Exact dimer ground states of a spin-(1, 1, ½) chain with one dimer and a lone spin per cell

Each cell n ∈ ℤ has spins aₙ, bₙ and cₙ of lengths 1, 1 and ½ (ħ = 1), in that order. With Tₙ = aₙ + bₙ,

H = D + λV, D = Σₙ 0.5 Tₙ², V = Σₙ [aₙ·Tₙ₊₁ + cₙ·Tₙ₊₁ + aₙ₊₁·Tₙ].

Singlets on these dimers have energy 0. Bracket the range −λ₋ ≤ λ ≤ λ₊ in which no state is lower.

Bounds are rounded outwards (lower ones down, upper ones up), but values after ≈ are rounded to the nearest. Percentages come from the printed bounds.

If C is a spin, or a sum of spins, outside a dimer of total spin T, and has length at most ℓ, then −r T²/2 ≤ C·T ≤ ℓ T²/2, with r = 1 for ℓ = ½ and ℓ + 1 otherwise, the triplet being the worst case. H ≥ 0 as long as each dimer's term in D pays for its terms in λV.

For λ > 0, the terms of V, grouped by dimer, obey (aₙ₋₁ + cₙ₋₁ + aₙ₊₁)·Tₙ ≥ −(7/2) Tₙ²/2, so λ₊ ≥ 2/7.

Any state with ⟨λV⟩ < 0 wins once |λ| > ⟨D⟩/|⟨V⟩|. Trial states that gained little or nothing are left out. As a product state that repeats every two cells, couple c₁ + a₂ (spin 3/2) with b₂ to total spin ½, pointing down, so that ⟨c₁·b₂⟩ = −5/6, ⟨a₂·b₂⟩ = −5/3, ⟨cᶻ₁⟩ = −5/18, ⟨aᶻ₂⟩ = −5/9 and ⟨bᶻ₂⟩ = 1/3; likewise c₂ + a₃ with b₃, pointing up. Per cell this has ⟨D⟩ = 1/3 and ⟨V⟩ = −47/81, so λ₊ ≤ 27/47 ≈ 0.5745. The best state of a finite run, with singlets and unpolarized lone spins elsewhere, gives λ₊ ≤ 0.5027 on a₁…b₂ (total spin ½), 0.4179 on c₁…b₃ (0), 0.3821 on a₁…b₃ (0) and 0.3736 on c₁…b₄ (½). Matrix-product states of bond dimension χ give λ₊ ≤ 0.6930/1.9532 ≤ 0.3549 (χ = 8), 0.4757/1.3787 ≤ 0.3451 (χ = 16) and 0.4671/1.3603 ≤ 0.3434 (χ = 32). Sharing each term among its copies in a cluster, equally or optimally, gives these lower bounds on λ₊:

best cluster tried of each length | equal shares | optimized | short of 0.3434 by | time
a₁…b₂ | 0.251 | 0.259 | 25% | 0.02 s
c₁…b₃ | 0.259 | 0.259 | 25% | 0.04 s
a₁…a₃ | 0.224 | 0.288 | 16% | 0.09 s
a₁…b₃ | 0.254 | 0.307 | 11% | 0.6 s
c₁…b₄ | 0.278 | 0.308 | 10% | 2 s

So 0.308 ≤ λ₊ ≤ 0.3434. The lower bound comes from the row c₁…b₄, and the upper from the state with χ = 32, by separate certificates that are not printed.

For λ < 0, the terms of −V, grouped by dimer, obey −(aₙ₋₁ + cₙ₋₁ + aₙ₊₁)·Tₙ ≥ −(5/2) Tₙ²/2, so λ₋ ≥ 2/5. H is also the sum of the translates of

0.2 T₁² + 0.3 T₂² + λ[a₁·T₂ + c₁·T₂ + a₂·T₁],

which on a₁…b₂ first turns negative at |λ| = 0.4195 for total spin 3/2, 0.4787 for 5/2, 0.5480 for 7/2 and 0.6000 for 9/2 (and no sooner for any other), so λ₋ ≥ 0.419.

As a product state that repeats every cell, point a₁, b₁, c₁ up. Per cell this has ⟨D⟩ = 3 and ⟨V⟩ = 5, so λ₋ ≤ 3/5. Finite runs give λ₋ ≤ 0.5941 on a₁…b₃ (total spin 2) and 0.5708 on c₁…b₄ (5/2). Matrix-product states give λ₋ ≤ 1.9391/3.5770 ≤ 0.5422 (χ = 4), 0.9956/2.0667 ≤ 0.4818 (χ = 8) and 0.7025/1.4958 ≤ 0.4697 (χ = 16). Clusters give these lower bounds on λ₋:

best cluster tried of each length | equal shares | optimized | short of 0.4697 by | time
a₁…b₂ | 0.407 | 0.419 | 11% | 0.02 s
c₁…b₃ | 0.422 | 0.422 | 10% | 0.02 s
c₁…c₃ | 0.422 | 0.422 | 10% | 0.04 s
a₁…b₃ | 0.396 | 0.4529 | 3.6% | 0.4 s
c₁…b₄ | 0.418 | 0.454 | 3.3% | 2 s

So 0.454 ≤ λ₋ ≤ 0.4697. The lower bound comes from the row c₁…b₄, and the upper from the state with χ = 16, by separate certificates that are not printed.